Spectral gap of a quantum graph with seven vertices and 15 wires

The wires are BC, BG, CD, CF of length 1; AF, CE, CG, DE, DF, FG of length 2; AB, BD of length 3; AE, AG, BE of length 4. The Hamiltonian is −d²/dx², with ψ continuous and outgoing slopes that add up to zero at each vertex, so λ₁ = 0. Bound the gap λ₂. How far does it fall when a wire is cut at its midpoint?

Bounds are rounded outwards (lower ones down, upper ones up). Percentages and ratios come from the printed bounds.

No single cut disconnects the graph, so rearrangement compares it with a ring of the same length 34: λ₂ ≥ π²/289 ≥ 0.0341.

From above, take ψ linear on each wire, with A = 11, B = −1, C = −3, D = −6, E = −8, F = 1, G = 3.

wire | ℓ | ∫ψ′² | ∫ψ | ∫ψ²
AB | 3 | 48 | 15 | 111
AE | 4 | 361/4 | 6 | 388/3
AF | 2 | 50 | 12 | 266/3
AG | 4 | 16 | 28 | 652/3
BC | 1 | 4 | −2 | 13/3
BD | 3 | 25/3 | −21/2 | 43
BE | 4 | 49/4 | −18 | 292/3
BG | 1 | 16 | 1 | 7/3
CD | 1 | 9 | −9/2 | 21
CE | 2 | 25/2 | −11 | 194/3
CF | 1 | 16 | −1 | 7/3
CG | 2 | 18 | 0 | 6
DE | 2 | 2 | −14 | 296/3
DF | 2 | 49/2 | −5 | 62/3
FG | 2 | 2 | 4 | 26/3
all | 34 | 1973/6 | 0 | 2746/3

Its mean is zero, so λ₂ ≤ (1973/6)/(2746/3) = 1973/5492 ≤ 0.3593.

On all such functions, ∫ψ′² − 0.33∫ψ² has the diagonal (−0.09667, 1.597, 3.23, 1.453, 0.18, 1.73, 1.26) and the off-diagonals −1.055 for ℓ = 1, −0.61 for ℓ = 2, −0.4983 for ℓ = 3 and −0.47 for ℓ = 4. Of its pivots −0.097, 4.17, 2.96, 0.923, 1.35, 1.76, 0.975, one is negative, so these functions' gap exceeds 0.33. The rest of a general ψ vanishes at the vertices, adds its energy without a cross term, and costs at least π²/16. By Cauchy–Schwarz, 1/λ₂ ≤ 1/0.33 + 16/π², so λ₂ ≥ 0.2149. Dividing the wires into equal elements, the same two arguments give:

length | nodes | lower | upper | width/upper | time
1 | 26 | 0.2765 | 0.2846 | 2.8% | 1 ms
1/2 | 60 | 0.2776 | 0.2797 | 0.75% | 4 ms
1/4 | 128 | 0.27796 | 0.27846 | 0.18% | 10 ms
1/8 | 264 | 0.27803 | 0.27816 | 0.047% | 50 ms

On a wire of length ℓ, a solution of energy k² is fixed by its end values, which allows an exact count. The number of levels below k² is Σ⌊kℓ/π⌋ plus the number of negative Gaussian pivots of the vertex matrix with diagonal Σ cot kℓ and off-diagonals −1/sin kℓ.

Here every kℓ is below π, so only the pivots count.

k | pivots, A to G | count
0.5273 | −0.638, 4.38, 5.39, 1.51, 0.561, 3.02, 0.0026 | 1
0.52731 | −0.638, 4.38, 5.39, 1.51, 0.560, 3.02, −0.0011 | 2

The count alone gives 0.278045 ≤ λ₂ ≤ 0.278056, and its lower bound is 8.2 times the first one.

A cut only removes a constraint, so it cannot raise λ₂. The same count is repeated for each wire.

cut | trial ψ at its vertices | new λ₂ ≥ | new λ₂ ≤ | change of midpoint
AE | 11, −8 | 0.16004 | 0.16005 | −42%
AB | 11, −1 | 0.19512 | 0.19513 | −30%
AF | 11, 1 | 0.18488 | 0.18489 | −34%
AG | 11, 3 | 0.20464 | 0.20465 | −26%
BE | −1, −8 | 0.21579 | 0.21580 | −22%
DF | −6, 1 | 0.24704 | 0.24705 | −11%
CG | −3, 3 | 0.25357 | 0.25358 | −8.8%
BD | −1, −6 | 0.26609 | 0.26611 | −4.3%
CE | −3, −8 | 0.22017 | 0.22018 | −21%
BG | −1, 3 | 0.22575 | 0.22576 | −19%
CF | −3, 1 | 0.25033 | 0.25034 | −10%
CD | −3, −6 | 0.26342 | 0.26343 | −5.3%
BC | −1, −3 | 0.27362 | 0.27363 | −1.6%
DE | −6, −8 | 0.22492 | 0.22493 | −19%
FG | 1, 3 | 0.27315 | 0.27316 | −1.8%

Among these, the largest fall is 42%, for AE.